Cutting a 12-site piece of the triangular lattice into fragments: lower bounds in the Hubbard model

The sites, with one orbital each, lie on a triangular grid:

 1   2       3
   4   5   6   7   8
         9  10  11
          12

The 20 nearest-neighbour bonds are 1–2, 4–5–6–7–8, 9–10–11, 1–4, 2–4, 2–5, 3–6, 3–7, 5–9, 6–9, 6–10, 7–10, 7–11, 8–11, 9–12 and 10–12. The Hamiltonian is H = −t Σ hᵢⱼ + U Σ nᵢ↑nᵢ↓, where hᵢⱼ = Σσ (c†ᵢσ cⱼσ + h.c.) hops along a bond. Here t = 1 and U = 4, so energies are in units of t.

We bound E₀, the lowest energy of this finite lattice model with 12 electrons, using interacting pieces of at most six sites.

Bounds are rounded outwards (lower ones down, upper ones up, after a tiny safety margin that can shift even round values), unless marked “about”. Gaps and percentages come from the printed numbers.

From above, the best determinant found, which breaks spin symmetry with |n↑ − n↓| up to 0.80, gives −6.978 and a Lanczos vector of spin 1 over 853,776 determinants gives E₀ ≤ −8.373, with a hopping energy of −14.5. For a lower bound, put xᵢ = nᵢ − 1 and qᵢ = xᵢ²/2. Since Σxᵢ = 0, the on-site terms equal 4Σqᵢ, and any multiple μΣxᵢ can be subtracted. If H is cut into pieces, E₀ is at least the sum of their lowest eigenvalues, each taken over all electron numbers N and spins S (Anderson's bound).

Start with the bonds. Each term is shared equally among those of the 20 pieces that contain it. Here μ = 0. Like pieces share a row.

piece | how many | N, S | energy ≥
−h₁₂ + 2q₁ + (4/3)q₂ | 3 | 2, 0 | −1.3334
−h₂₄ + (4/3)(q₂ + q₄) | 1 | 2, 0 | −1.4416
−h₂₅ + (4/3)q₂ + q₅ | 2 | 2, 0 | −1.5001
−h₃₆ + 2q₃ + 0.8q₆ | 4 | 2, 0 | −1.4190
−h₅₆ + q₅ + 0.8q₆ | 3 | 2, 0 | −1.6001
−h₅₉ + q₅ + q₉ | 1 | 2, 0 | −1.5616
−h₆₇ + 0.8(q₆ + q₇) | 3 | 2, 0 | −1.6397
−h₇,₁₁ + 0.8q₇ + (4/3)q₁₁ | 2 | 2, 0 | −1.5366
−h₉,₁₂ + q₉ + 2q₁₂ | 1 | 2, 0 | −1.3861

So E₀ ≥ −3×1.3334 − 1.4416 − 2×1.5001 − 4×1.4190 − 3×1.6001 − 1.5616 − 3×1.6397 − 2×1.5366 − 1.3861 = −29.8583. The pieces' ground states disagree: ⟨q₆⟩ is 0.167 in {3, 6} but 0.201 in {6, 10} (the symmetry-averaged trial state has 0.169). Moving a little of a term to the piece where it contributes the higher energy raises the sum.

The next table tunes the shares, then adds a free-electron piece that spans the whole graph (its minimum is −Σ|one-electron levels|), and then lets overlapping pieces trade terms Sᵢ·Sⱼ, xᵢxⱼ and longer hops that cancel in the sum. Each entry has its own tuned μ. A piece that lies inside a larger one is dropped.

pieces | how many | sites in each | equal | tuned | free piece | trades | gap/hopping energy | seconds
bonds | 20 | 2 | −29.86 | −29.77 | −15.51 | −15.51 | 49% | 2.6
stars (a site and its neighbours) | 6 | 4–6 | −11.03 | −9.60 | −9.60 | −9.35 | 6.7% | 19
connected triples | 37 | 3 | −18.21 | −13.12 | −11.99 | −11.90 | 24% | 16
triangles | 9 | 3 | −14.00 | −13.37 | −12.00 | −12.00 | 25% | 1.3
connected sets of four | 67 | 4 | −18.03 | −10.34 | −10.33 | −10.09 | 12% | 120
fused triangles (joined in pairs where they share a bond) | 7 | 4 | −12.14 | −10.42 | −10.38 | −10.23 | 13% | 1.7

For the stars, the three steps remove 54%, 0% and 9% of the equal shares' gap. Without the free piece, the tuned bonds do worse than simply dropping U, which gives about −17.66.

Here is a whole certificate on the stars, with the shares from the column “tuned” rounded. Here μ = 0.45. A piece's slack is its mean in the trial state less its bound.

piece | copies | N, S | energy ≥ | slack
−(h₁₂ + h₁₄) − 0.95h₂₄ − 0.7(h₂₅ + h₄₅) + 4q₁ + 3.55(q₂ + q₄) + 0.15q₅ − 0.45(x₁ + x₂ + x₄) − 0.25x₅ | 1 | 5, 1/2 | −2.069 | 0.174
−0.05h₂₄ − 0.3(h₂₅ + h₄₅) − 0.35h₅₆ − 0.4h₅₉ − 0.1h₆₉ + 0.45(q₂ + q₄) + 2.4q₅ + 0.05q₆ + 0.3q₉ − 0.15x₅ − 0.1(x₆ + x₉) | 1 | 5, 1/2 | −0.825 | 0.237
−0.65h₃₆ − 0.35(h₃₇ + h₆,₁₀) − 0.55h₅₆ − 0.3h₅₉ − 0.45h₆₇ − 0.4h₆₉ − 0.05h₇,₁₀ − 0.1h₉,₁₀ + 1.95q₃ + 0.95q₅ + 2.55q₆ + 0.65q₇ + 0.85q₉ + 0.25q₁₀ − 0.25x₃ − 0.15(x₅ + x₇ + x₉) − 0.2x₆ + 0.05x₁₀ | 1 | 5, 1/2 | −1.572 | 0.261
−0.35h₃₆ − 0.65h₃₇ − 0.5h₆₇ − 0.1h₆,₁₀ − (h₇₈ + h₈,₁₁) − 0.85h₇,₁₀ − 0.95h₇,₁₁ − 0.75h₁₀,₁₁ + 2.05q₃ + 0.75q₆ + 3.25q₇ + 4q₈ + 1.4q₁₀ + 3.7q₁₁ − 0.2x₃ − 0.15x₆ − 0.3x₇ − 0.45x₈ − 0.05x₁₀ − 0.5x₁₁ | 1 | 6, 1 | −2.809 | 0.225
−0.1h₅₆ − 0.3(h₅₉ + h₆,₁₀) − 0.35h₆₉ − 0.45h₉,₁₀ − 0.55h₉,₁₂ − 0.4h₁₀,₁₂ + 0.5q₅ + 0.4q₆ + 1.95(q₉ + q₁₂) + 0.75q₁₀ + 0.1x₅ − 0.05x₉ − 0.2x₁₀ − 0.15x₁₂ | 1 | 4, 0 | −1.208 | 0.205
−0.05(h₆₇ + h₇,₁₁) − 0.15h₆₉ − 0.25(h₆,₁₀ + h₁₀,₁₁) − 0.1h₇,₁₀ − 0.45(h₉,₁₀ + h₉,₁₂) − 0.6h₁₀,₁₂ + 0.25q₆ + 0.1q₇ + 0.9q₉ + 1.6q₁₀ + 0.3q₁₁ + 2.05q₁₂ − 0.15x₉ − 0.25x₁₀ + 0.05x₁₁ − 0.3x₁₂ | 1 | 6, 0 | −1.195 | 0.202

So E₀ ≥ −2.069 − 0.825 − 1.572 − 2.809 − 1.208 − 1.195 = −9.678. The slacks add up to 1.304, which is this certificate's gap up to rounding, and 20% of that lies in the piece on {3, 5, 6, 7, 9, 10}. The best entry in the table of all the cuts gives −9.35 ≤ E₀ ≤ −8.373.